Bound states of a waveguide link with two leads

· · · ↑ · ·
· · A B · ·
· · C · · ↑
D E F G H I
· J · K · ·
L M · N · ·
· O · · · ·

A to O are unit squares. Each arrow continues its row or column to infinity. With hard walls, bound the eigenvalues λₙ of −∇² below the continuum.

Bounds are rounded outwards (lower ones down, upper ones up). Gaps and binding energies come from the printed numbers.

The leads are 1 wide, so the continuum's edge is π² = 9.869604. Hersch's method gives each shared border its own number p, and adds p∫ψ² over that border to the energy on one side and −p∫ψ² on the other, which changes nothing in total. Each piece then separates into intervals with these Robin coefficients at their ends (∞ at walls), and λ₁ is at least the lowest piece's level. The table gives each interval's two coefficients and its ground state, with rounded constants and coordinates measured within the piece, and adds up the exact levels, each rounded down.

piece | x ends: ground state | y ends: ground state | level ≥
A | (∞, 0.8): sin(1.96x) | (−0.2, ∞): sin(1.43(1−y)) | 3.83 + 2.05 = 5.88
B | (−0.8, ∞): sin(0.759(1−x)) | (∞, 2.01): sin(2.29y) | 0.57 + 5.24 = 5.81
C | (∞, ∞): sin(πx) | (−1.9, 0.2): cosh(1.96(1−y) + 0.10) | 9.86 − 3.86 = 6.00
D | (∞, −2.1): sinh(2.03x) | (∞, ∞): sin(πy) | −4.12 + 9.86 = 5.74
E | (2.1, −0.3): sin(0.847x + 0.38) | (1.9, ∞): sin(2.27(1−y)) | 0.71 + 5.14 = 5.85
F | (0.3, 0.4): cos(0.812x − 0.35) | (∞, 1.9): sin(2.27y) | 0.65 + 5.14 = 5.79
G | (−0.4, 2): sin(0.718(1−x) + 0.34) | (2, ∞): sin(2.29(1−y)) | 0.51 + 5.23 = 5.74
H | (−2, 0.8): cosh(2.03(1−x) + 0.42) | (∞, ∞): sin(πy) | −4.13 + 9.86 = 5.73
I | (−0.8, ∞): sin(0.759(1−x)) | (∞, 2.01): sin(2.29y) | 0.57 + 5.24 = 5.81
J | (∞, ∞): sin(πx) | (0.4, −1.9): cosh(1.95y + 0.21) | 9.86 − 3.81 = 6.05
K | (∞, ∞): sin(πx) | (2.1, −2): sinh(2.00y + 1.8) | 9.86 − 4.00 = 5.86
L | (∞, −2.1): sinh(2.03x) | (∞, ∞): sin(πy) | −4.12 + 9.86 = 5.74
M | (2.1, ∞): sin(2.31(1−x)) | (2.1, −0.4): sin(0.736y + 0.34) | 5.33 + 0.54 = 5.87
N | (∞, ∞): sin(πx) | (∞, −2.1): sinh(2.03y) | 9.86 − 4.12 = 5.74
O | (∞, ∞): sin(πx) | (∞, −2.1): sinh(2.03y) | 9.86 − 4.12 = 5.74

The leads at B and I, with p = −2.01, have π² − 2.01² ≥ 5.82. So λ₁ ≥ 5.73.

Cutting off a lead 1.5 widths down with a Robin wall of coefficient κ leaves a tail that costs at least its threshold minus κ². So λₙ is at least the smaller of that and the cut region's n-th level, which finite elements bound by Lehmann–Goerisch. The same functions, with tails that decay at the rate κ, give upper bounds. Binding is the edge minus the upper bound.

n | κ | lower | upper | binding/edge | gap/binding
1 | 1.714 | 6.92882 | 6.92919 | 29.8% | 0.013%
2 | 1.387 | 7.94294 | 7.94319 | 19.5% | 0.013%
3 | 1.219 | 8.38175 | 8.38217 | 15.1% | 0.028%
4 | 1.144 | 8.55791 | 8.55851 | 13.3% | 0.046%
5 | 0.7561 | 9.29714 | 9.29763 | 5.80% | 0.086%

Neumann cuts at the arrows' tails leave level 6 at or above 10.04, so exactly five levels lie below the edge. The maps give the trial probabilities in percent (uncertified), with the sign of ψ, or ± where both signs matter.

n = 1, with under 1% in the leads:
 ·  ·  1 <1  ·  ·
 ·  ·  7  ·  ·  ·
 2 21 37 21  2 <1
 ·  4  ·  4  ·  ·
<1  1  · <1  ·  ·
 · <1  ·  ·  ·  ·

n = 2, with under 1% in the leads:
  ·   ·  <1  <1   ·   ·
  ·   ·  <1   ·   ·   ·
 +2 +12  ±2 −15  −3  −1
  · +14   ·  −4   ·   ·
 +7 +35   ·  <1   ·   ·
  ·  +5   ·   ·   ·   ·

n = 3, with 2% in the leads:
  ·   ·  −3  −3   ·   ·
  ·   ·  −2   ·   ·   ·
 −2 −14  ±4 +17  +6  +2
  ·  ±3   ·  +6   ·   ·
 +6 +26   ·  <1   ·   ·
  ·  +4   ·   ·   ·   ·

n = 4, with 12% in the leads:
  ·   · +33 +34   ·   ·
  ·   ·  +8   ·   ·   ·
 −1  −5  <1  <1  <1  <1
  ·  ±1   ·  <1   ·   ·
 +1  +4   ·  <1   ·   ·
  ·  +1   ·   ·   ·   ·

n = 5, with 31% in the leads (rounding makes the sum 102%):
  ·   ·  <1  +1   ·   ·
  ·   ·  −1   ·   ·   ·
 +1  +4  −3  −2 +14 +42
  ·  +1   ·  −1   ·   ·
 <1  −1   ·  <1   ·   ·
  ·  <1   ·   ·   ·   ·